Two coupled potential curves

(a) A particle on the line with two internal states has H = −d²/dx² + [[V₁, C], [C, V₂]] (ħ²/2m = 1), with V₁ = 4x², V₂ = 9x² + 2 and C = 3x. Enclose its lowest energy E₀.
(b) As in (a), with V₂ = 9x² + 4.

Bounds are rounded outwards (lower ones down, upper ones up). Gaps and percentages come from the rounded numbers as printed.

(a) Each channel obeys −d²/dx² ≥ W′ − W² with a W of its own. So with Uᵢ = Vᵢ + Wᵢ′ − Wᵢ², H ≥ E if U₁ > E and (U₁ − E)(U₂ − E) ≥ C² everywhere.

Take W₁ = W₂ = 3x/2, and E = 5/4. Then
  U₁ − E = 7x²/4 + 1/4
  U₂ − E = 27x²/4 + 9/4
  (U₁ − E)(U₂ − E) − C² = 189x⁴/16 − 27x²/8 + 9/16 = (189/16)(x² − 1/7)² + 9/28
so E₀ ≥ 5/4 = 1.25.

Upper bound. Put exp(−a(x − bᵢ)²/2) in channel i, with overlap exp(−a(b₁ − b₂)²/4). For a = 2, b₁ = 0 and b₂ = 1, the channels' energies are 1 + 1 = 2 and 1 + 9/4 + 11 = 57/4, and their coupling is 3e^(−1/2)/2. So E₀ ≤ 65/8 − √((49/8)² + 9/(4e)) < 1.94.

So 1.25 ≤ E₀ ≤ 1.94, a gap of 39% of the height above the lower adiabatic curve's minimum (1.76). Numerically (uncertified) E₀ ≈ 1.755. On the same scale the lower bound misses it by 29%, and the upper by 11%.

(b) Take W₁ = W₂ = 5x/3, and E = 3/2. Then
  U₁ − E = 11x²/9 + 1/6
  U₂ − E = 56x²/9 + 25/6
  (U₁ − E)(U₂ − E) − C² = 616x⁴/81 − 155x²/54 + 25/36 = (961/324)(x² − 15/31)² + 167x⁴/36
so E₀ ≥ 3/2 = 1.5.

For a = 2, b₁ = 0 and b₂ = 1, the channels' energies are 1 + 1 = 2 and 1 + 9/4 + 13 = 65/4, and their coupling is 3e^(−1/2)/2. So E₀ ≤ 73/8 − √((57/8)² + 9/(4e)) < 1.95.

So 1.50 ≤ E₀ ≤ 1.95, a gap of 25% of the height above the lower adiabatic curve's minimum (1.80). Numerically (uncertified) E₀ ≈ 1.798. On the same scale the lower bound misses it by 17%, and the upper by 8.4%.